Sums of squares for the gap of a qutrit chain with a matrix-product ground state

On an infinite chain with the states |0⟩, |1⟩, |2⟩, Ω has amplitudes ⋯A(s₁)A(s₂)⋯, where
A(0) = [[2,0,0], [0,2,0], [0,0,1]]
A(1) = [[0,0,3], [0,0,0], [0,1,0]]
A(2) = [[0,0,0], [0,0,3], [1,0,0]]
In H = Σhᵢ, each h projects 3 adjacent sites on the kernel of their density matrix in Ω. Bound the bulk gap Δ.

All bounds are rounded outwards (lower ones down, upper ones up). The percentage width comes from the printed bounds, as does the percentage after “at least”, which is rounded down.

The entries of A(s₁)A(s₂)A(s₃) give the 3-site states that occur in Ω:
(1,1): 8|000⟩ + 6|012⟩ + 3|102⟩ + 6|120⟩
(1,2): 6|011⟩ + 3|101⟩ + 6|110⟩
(1,3): 12|001⟩ + 6|010⟩ + 3|100⟩ + 9|112⟩ + 9|121⟩
(2,1): 6|022⟩ + 3|202⟩ + 6|220⟩
(2,2): 8|000⟩ + 6|021⟩ + 3|201⟩ + 6|210⟩
(2,3): 12|002⟩ + 6|020⟩ + 3|200⟩ + 9|212⟩ + 9|221⟩
(3,1): |002⟩ + 2|020⟩ + 3|122⟩ + 4|200⟩ + 3|212⟩
(3,2): |001⟩ + 2|010⟩ + 4|100⟩ + 3|121⟩ + 3|211⟩
(3,3): |000⟩ + 3|012⟩ + 3|021⟩ + 6|102⟩ + 3|120⟩ + 6|201⟩ + 3|210⟩
They span 9 of 27 dimensions. Products of length 2 span all 3×3 matrices and 3 sites have exactly 9 zero-energy states. So on any longer stretch those differ only by their end indices, and Ω is the infinite chain's only one. The range of h, split into the parts P that it does not mix, is the orthogonal complement, spanned by these orthogonal vectors (squared norms in brackets):
P₁: φ₁ = |111⟩ (1)
P₂: φ₂ = |222⟩ (1)
P₃: φ₃ = |012⟩ − |120⟩ (2); φ₄ = |021⟩ − |210⟩ (2); φ₅ = |012⟩ − |021⟩ − 4|102⟩ + |120⟩ + 4|201⟩ − |210⟩ (36); φ₆ = 36|000⟩ − 31|012⟩ − 31|021⟩ + 28|102⟩ − 31|120⟩ + 28|201⟩ − 31|210⟩ (6708)
P₄: φ₇ = |112⟩ − |121⟩ + |211⟩ (3); φ₈ = |001⟩ + |010⟩ − |112⟩ − |121⟩ (4); φ₉ = |001⟩ − |010⟩ − 2|100⟩ − |112⟩ + |121⟩ + 2|211⟩ (12); φ₁₀ = 5|001⟩ − 8|010⟩ + 5|100⟩ − |112⟩ − 2|121⟩ − |211⟩ (120)
P₅: φ₁₁ = |122⟩ − |212⟩ + |221⟩ (3); φ₁₂ = |002⟩ + |122⟩ − |200⟩ − |221⟩ (4); φ₁₃ = |002⟩ + 2|020⟩ − |122⟩ + |200⟩ − 2|212⟩ − |221⟩ (12); φ₁₄ = 5|002⟩ − 8|020⟩ − |122⟩ + 5|200⟩ − 2|212⟩ − |221⟩ (120)
P₆: φ₁₅ = |011⟩ − |110⟩ (2); φ₁₆ = |011⟩ − 4|101⟩ + |110⟩ (18)
P₇: φ₁₇ = |022⟩ − |220⟩ (2); φ₁₈ = |022⟩ − 4|202⟩ + |220⟩ (18)

The transfer map E(X) = ΣA(s)XA(s)ᵀ is [[4,0,9], [0,4,9], [1,1,1]] on X₁₁,X₂₂,X₃₃, 4 on X₁₂ (likewise transposed) and [[2,3], [3,2]] on X₁₃,X₃₂ (likewise transposed). From (x + 2)(x + 1)²(x − 4)³(x − 5)²(x − 7) = 0 its top eigenvalue is λ = 7, with left eigenvector L = diag(1, 1, 3) and right R = diag(3, 3, 1). The next in modulus is 5, so the correlation length is 2.97.

Upper bound. Superpose, with phases zˣ = e^(ikx), the states in which site x has B in place of A, where B(0) = 3e₂₃ + e₃₁, B(1) = 3e₃₃, B(2) = 0 in matrix units eᵢⱼ. A term of H feels only the copies with B under it, and each φ with N ≠ 0 contributes:
φ | N = ⟨φ|BAA + zABA + z²AAB⟩ | tr(N†LNR)/‖φ‖²
φ₁ | 9ze₁₂ | 243
φ₃ | 9e₂₃ + (−3+3z−3z²)e₃₁ | 162 − 162 cos k + 81 cos 2k
φ₄ | (9−9z+9z²)e₂₃ − 3z²e₃₁ | 162 − 162 cos k + 81 cos 2k
φ₅ | (27z+9z²)e₂₃ + (−3−9z)e₃₁ | 45 + 27 cos k
φ₆ | (−450+189z−153z²)e₂₃ + (−51+63z−150z²)e₃₁ | 43605/559 − (37989/559) cos k + (22950/559) cos 2k
φ₇ | 9ze₁₁ + 9ze₂₂ | 162
φ₈ | (−9z+6z²)e₁₁ + (9+6z)e₂₂ + (−9+6z−3z²)e₃₃ | 270 − 108 cos k + (81/2) cos 2k
φ₉ | (−21z−12z²)e₁₁ + (−3+24z)e₂₂ + (−3−6z+15z²)e₃₃ | 360 + 54 cos k − (45/2) cos 2k
φ₁₀ | (21z−33z²)e₁₁ + (−33+21z)e₂₂ + (−6+6z−6z²)e₃₃ | 396/5 − (729/10) cos k + (9/5) cos 2k
φ₁₁ | −9ze₂₁ | 81
φ₁₂ | (3−3z²)e₂₁ | 27/2 − (27/2) cos 2k
φ₁₃ | (15−6z+15z²)e₂₁ | 243/2 − 90 cos k + (225/2) cos 2k
φ₁₄ | (−33+42z−33z²)e₂₁ | 1971/20 − (693/5) cos k + (1089/20) cos 2k
φ₁₅ | (−9z+9z²)e₁₃ + (−3+3z)e₃₂ | 162 − 162 cos k
φ₁₆ | (−27z−9z²)e₁₃ + (−3−9z)e₃₂ | 90 + 54 cos k
The sum 2127.8 − 828.46 cos k + 376.31 cos 2k, over λ³tr(LR) = 3087, is the energy per site: 0.5428 at k = 0. Copies 0,1,2,3 sites apart overlap by 5/7, 10/49, 2/7, 442/2401, and the Fourier sum of all overlaps is the squared norm per site, 3. So Δ ≤ 0.181. The single mode Σₓe^(ikx)(Oₓ − ⟨O⟩)Ω with O = |0⟩⟨1| and k = 0 gives 0.479. Optimizing B on 1, 2, 3, 4 sites (18, 54, 162, 486 parameters, 2 s) gives Δ ≤ 0.181, 0.181, 0.177, 0.177 at k = 0.

Lower bounds. Let εₘ be the least nonzero level of m consecutive terms with open ends. Terms more than 2 apart commute, so their products are ≥ 0, and ‖h‖ ≤ 1. Squaring the block and adding its translates, as Knabe did, then gives Δ ≥ (mεₘ − 2²)/(m − 2), which no length below makes positive. More flexibly, a semidefinite program makes Σᵢⱼhᵢhⱼ/(m − |i − j|) − γΣhᵢ/m + Y⊗1 − 1⊗Y ≥ 0 on the block, where Y acts on the excited states of m − 1 terms, within each class of strings that they connect. Over all translates Y cancels and only distant products are missing, so H² ≥ γH and Δ ≥ γ.
m | largest matrix | εₘ ≥ | unknowns in Y | γ | seconds
3 | 51 | 0.3411 | 458 | 0.120 | 0.2
4 | 141 | 0.3324 | 4210 | 0.160 | 19
5 | 393 | 0.3330 | – | not run | 0.4

What mattered at m = 3. Each version of that inequality is limited by a worst block state (uncertified), whose products at distance 0, 1, … add up to about the best γ, in units of its energy.
version | % of its energy in the leading parts of h | products by distance | γ
Y = 0 | P₃: 45, P₄: 23, P₅: 23, P₆: 4, the rest: 4 (100% in all before rounding) | 1.000, −0.592, −0.768 | none
full | P₄: 27, P₅: 27, P₃: 21, P₁: 7, the rest: 18 | 1.000, −0.106, −0.773 | 0.120
The best trial state puts 7, 7, 18, 29, 29, 5, 5% of its energy in P₁, P₂, P₃, P₄, P₅, P₆, P₇ (averaged over 2 degenerate ones).

So 0.160 ≤ Δ ≤ 0.177, a width of 9.6% of the upper bound. The level ε₅ exceeds Δ by at least 88%. A ring of 9 sites has gap 0.175 (uncertified).